U⁷⁸⁺ with a weaker or stronger exclusion principle

U⁷⁸⁺ (silicon-like uranium) has 14 electrons and a fixed nucleus, with H = Σᵢ(−½∇ᵢ² − 92/rᵢ) + W (continuum, nonrelativistic, atomic units), where W sums 1/rᵢⱼ over 91 pairs. Suppose that the electrons were fermions with g spin states: g = 2 is the real case, and g = 14 has the same lowest energy as bosons. Bound the lowest energy E(g) for g = 1, 2, 3, 5, 12 and 14.

Bounds on energies and on their ratios are rounded outwards (lower ones down, upper ones up). Gaps and percentages come from the printed numbers.

Without W, shell n holds gn² particles at −4232/n²:

g | shell populations | Σ 1/(2n²) | E(g) ≥
1 | 1, 4, 9 | 3/2 | −12696
2 | 2, 8, 4 | 20/9 | −18809
3 | 3, 11 | 23/8 | −24334
5 | 5, 9 | 29/8 | −30682
12 | 12, 2 | 25/4 | −52900
14 | 14 | 7 | −59248

Smearing the 14 electrons to Gaussians of width s lowers their repulsion, and their difference from a screening charge (charges q shaped like exp(−r²/a²)) has a positive Coulomb energy. Dropping that square gives Onsager's inequality W ≥ Σᵢu(rᵢ) − D, with u(r) = maxₛ[Σq erf(r/√(a² + s²))/r − 1/(√(2π)s)] and D = ΣΣqq′/√(π(a² + a′²)). That leaves independent electrons, whose lowest levels we add up. This holds for every g, with g(2l + 1) places in each level of −½∇² − 92/r + u.

For g = 1, (q, a) = (1.3, 0.023), (4, 0.059), (8.6, 0.13) gives D ≤ 824.58 and, per electron, the lower bounds 1s −4064.61, 2s −931.50, 2p³ −922.86, 3s −387.61, 3p³ −383.08, 3d⁵ −374.43, so E(1) ≥ −11173.69 − 824.58 ≥ −11999. Hartree–Fock for 1s 2s 2p³ 3s 3p³ 3d⁵ gives E(1) ≤ −11922.

For g = 2, (q, a) = (1.8, 0.016), (6.7, 0.049), (5.3, 0.13) gives D ≤ 1167.07 (the unrounded sum of self-energies near 80.8, 365, 86.2 and cross terms near 264, 82.2, 288) and, per electron, the lower bounds 1s² −3992.67, 2s² −905.81, 2p⁶ −890.65, 3s² −381.05, 3p² −375.14, so E(2) ≥ −16653.24 − 1167.07 ≥ −17821. Hartree–Fock for [Ne] 3s² 3p² gives E(2) ≤ −17665.

For g = 3, (q, a) = (2, 0.013), (4.9, 0.037), (7.1, 0.069) gives D ≤ 1684.66 and, per electron, the lower bounds 1s³ −3919.30, 2s³ −876.91, 2p⁸ −856.07, so E(3) ≥ −21237.19 − 1684.66 ≥ −22922. Hartree–Fock for 1s³ 2s³ 2p⁸ gives E(3) ≤ −22683.

For g = 5, (q, a) = (1.9, 0.0099), (3.1, 0.02), (7.7, 0.057), (1.3, 0.11) gives D ≤ 1944.39 and, per electron, the lower bounds 1s⁵ −3870.13, 2s⁵ −871.54, 2p⁴ −849.19, so E(5) ≥ −27105.11 − 1944.39 ≥ −29050. Hartree–Fock for 1s⁵ 2s⁵ 2p⁴ gives E(5) ≤ −28724.

For g = 12, (q, a) = (3.6, 0.0084), (7.6, 0.018), (2.7, 0.056) gives D ≤ 4089.16 and, per electron, the lower bounds 1s¹² −3643.29, 2s² −836.40, so E(12) ≥ −45392.28 − 4089.16 ≥ −49482. Hartree–Fock for 1s¹² 2s² gives E(12) ≤ −48735.

For g = 14, (q, a) = (2.2, 0.0071), (7.5, 0.014), (4.2, 0.026) gives D ≤ 4922.10 (the unrounded sum of self-energies near 272, 1603, 271 and cross terms near 1186, 387, 1204) and, per electron, the lower bounds 1s¹⁴ −3579.95, so E(14) ≥ −50119.30 − 4922.10 ≥ −55042. Hartree–Fock for 1s¹⁴ gives E(14) ≤ −54147. By hand, 14 copies of exp(−ζr) with ζ = 92 − 5 × 13/16 = 87.9375 give −14ζ²/2 ≤ −54131.

Each gap, split by evaluating the steps in the determinant, against its exchange and self-interaction energy X (uncertified):

g | gap | gap/upper bound's size | smearing loss | dropped square | the rest | X | gap/X
1 | 77 | 0.65% | 29 | 46 | 2 | 149 | 0.52
2 | 156 | 0.88% | 72 | 82 | 2 | 177 | 0.88
3 | 239 | 1.1% | 114 | 124 | 1 | 215 | 1.1
5 | 326 | 1.1% | 156 | 167 | 3 | 234 | 1.4
12 | 747 | 1.5% | 338 | 406 | 3 | 346 | 2.2
14 | 895 | 1.7% | 403 | 487 | 5 | 382 | 2.3

Thomas–Fermi theory would make E proportional to g^(2/3), which ratios of the bounds can test.

g | (g/2)^(2/3) | E(g)/E(2), certified | that scaling is
1 | 0.630 | 0.668 to 0.680 | too small
3 | 1.310 | 1.272 to 1.298 | too large
5 | 1.842 | 1.611 to 1.645 | too large
12 | 3.302 | 2.734 to 2.802 | too large
14 | 3.659 | 3.038 to 3.116 | too large

So the exclusion principle costs U⁷⁸⁺ between 36326 and 37377 hartree.